TE gap above band 1 of a hexagonal photonic crystal of round holes, with plane group p6mm

Light in the plane of an infinite crystal obeys −∇·(∇H/ε) = (2πν)² H, for the field perpendicular to the plane, where ν is 1 over the vacuum wavelength. The cell is spanned by two unit vectors 120° apart. With centres in fractional coordinates, ε = 2 in a disc of radius 0.36 centred at (0, 0); and ε = 12 elsewhere. Bound max ν₁(k) and min ν₂(k) over the Brillouin zone.

Bounds, including that on |k|, are rounded outwards (lower ones down, upper ones up). So are the percentages that bound gap/midgap, which come from the printed bounds on ν.

Wave vectors are listed in the reciprocal basis, so exp(2πi G·r) is periodic for integers G = (h, j), and |G|² = (4/3)[h² + hj + j²]. The discs fill f = π×0.36²/(√3/2) ≈ 0.47014 of the cell. So 1/ε has mean 0.2792 and Fourier coefficients (5/12) × f F S, where F = 2J₁(x)/x at x = 2π|G| × radius, and S is the mean of exp(−2πi G·r) over the centres. These are the first few, with each entry calculated from unrounded values:

G | G² | x | F | S | coefficient
(1, 0) | 4/3 | 2.61 | 0.358 | 1 | 0.0701
(1, 1) | 4 | 4.52 | −0.105 | 1 | −0.0206
(2, 0) | 16/3 | 5.22 | −0.132 | 1 | −0.0258
(2, 1) | 28/3 | 6.91 | −0.009 | 1 | −0.0018
(3, 0) | 12 | 7.84 | 0.053 | 1 | 0.0104
(2, 2) | 16 | 9.05 | 0.053 | 1 | 0.0104
(3, 1) | 52/3 | 9.42 | 0.038 | 1 | 0.0074

Write [g] for a function's matrix in the kept plane waves. Ritz's method, with [1/ε], gives upper bounds. By Cauchy–Schwarz, multiplication by a positive g is at least the operator that is [1/g]⁻¹ on those waves and 0 on the rest. Apply that to g = 1/ε − 1/c, with a constant c > 12. The omitted waves then decouple and see ε = c. So replacing [1/ε] by 1/c + [1/g]⁻¹ gives lower bounds, so long as each omitted wave has |k + G|² ≥ cν².

For example, at k = (1/2, 0) keep the two waves with |k + G|² = 1/3, the next having 1. The better standing wave puts 0.47014 − 0.16830 of its squared gradient in the discs, so ν₁² ≤ (1/3)×(0.30184/2 + 0.69816/12), or ν₁ ≤ 0.265. For ν = 0.184, c ≈ 29.537, and the replacement's smaller eigenvalue is 1/c + 1/(0.30184×2.14526 + 0.69816×20.2112) ≈ 0.10161, at least ν²/|k|² ≈ 0.10157. So ν₁ ≥ 0.184 there.

Symmetry and time reversal leave 1/12 of the zone, a triangle with corners Γ = (0, 0), M = (1/2, 0) and K = (1/3, 1/3). There |k| ≤ 0.667, so c = (least omitted |G| − 0.667)²/0.43², rounded down, serves up to ν = 0.43. The usual inverse rule, [ε]⁻¹, is the limit c → ∞, which has no such guarantee. Where a coarse search puts the edges:

waves | next G² | c | ν₁ at K | ν₂ at M | ν₂ by the inverse rule | time
19 | 28/3 | 30.8 | [0.217, 0.241] | [0.281, 0.327] | 0.2899 | 6 ms
61 | 76/3 | 103 | [0.2201, 0.2285] | [0.291, 0.309] | 0.2928 | 9 ms
199 | 76 | 350 | [0.2206, 0.2248] | [0.2941, 0.3030] | 0.2943 | 46 ms
595 | 676/3 | 1112 | [0.2207, 0.2230] | [0.2950, 0.3003] | 0.2951 | 0.5 s

With 595 waves, the symmetry points and corners have:

k | vacuum ν² | ν₁ | ν₂
Γ | 0, 4/3 (×6) | [0.000, 0.001] | [0.405, 0.413]
M | 1/3 (×2) | [0.197, 0.200] | [0.295, 0.301]
K | 4/9 (×3) | [0.220, 0.223] | [0.316, 0.323]

The quadratic form is convex in k. So on a triangle, the top Ritz value in the centre's lowest state is greatest at a corner, and bounds ν₁ from above. Five triangles give ν₁ ≤ 0.2550:

corners | its ν there
Γ, M, (1/6, 1/6) | 0.1077, 0.2550, 0.1413
(1/6, 1/6), (1/3, 1/12), (1/4, 1/4) | 0.1429, 0.1790, 0.2007
(1/4, 1/4), (1/3, 1/12), K | 0.1980, 0.1914, 0.2512
(1/3, 1/12), (5/12, 1/6), K | 0.2002, 0.2148, 0.2457
(1/3, 1/12), M, (5/12, 1/6) | 0.1912, 0.2083, 0.2179

For ν₂, take the lower-bound form, replace it by its tangent in k at the centre, and add a large penalty, of rank one, on its own lowest state there. The least eigenvalue is then at most ν₂², and concave in k, so it's least at a corner. Five triangles give ν₂ ≥ 0.2740:

corners | its ν there
Γ, (1/4, 0), (1/6, 1/6) | 0.4012, 0.3642, 0.3661
(1/6, 1/6), M, K | 0.3548, 0.2740, 0.2832
(1/4, 0), (1/3, 1/12), (1/6, 1/6) | 0.3652, 0.3189, 0.3675
(1/4, 0), (3/8, 0), (1/3, 1/12) | 0.3641, 0.3206, 0.3213
(3/8, 0), M, (1/3, 1/12) | 0.3200, 0.2821, 0.3208

Now bisect the worst cell repeatedly, each half keeping its parent's bound if that is better.

triangles | max ν₁ ≤ | min ν₂ ≥ | gap/midgap ≥ | time
1 + 1 | 0.2841 | 0.2424 | not proved | 0.3 s
5 + 5 | 0.2550 | 0.2740 | 7.1% | 1.9 s
20 + 20 | 0.2236 | 0.2945 | 27.3% | 7.9 s
80 + 80 | 0.2230 | 0.2950 | 27.7% | 32 s

So 0.2230 < ν < 0.2950 has no TE mode. Conversely ν₁ ≥ 0.2207 at K and ν₂ ≤ 0.3003 at M, which encloses both edges and limits the ratio to 30.6%. Before rounding, the cutoff's uncertainty in those two levels makes up nearly all of the enclosures' combined width. Those two Ritz states hold 92% and 44% of their electric energy where ε = 12.

TM modes fill this gap: band 2 runs from below 0.219 at K to above 0.345 at Γ.

With 301 waves and other sizes:

radius | max ν₁ | min ν₂
0.3 | [0.205, 0.208] | [0.250, 0.257]
0.34 | [0.214, 0.218] | [0.278, 0.286]
0.38 | [0.228, 0.233] | [0.311, 0.319]
0.42 | [0.251, 0.260] | [0.344, 0.351]

Raising ε anywhere lowers every frequency, so 0.233 < ν < 0.278 stays free of TE modes even if each radius errs independently by up to 0.02.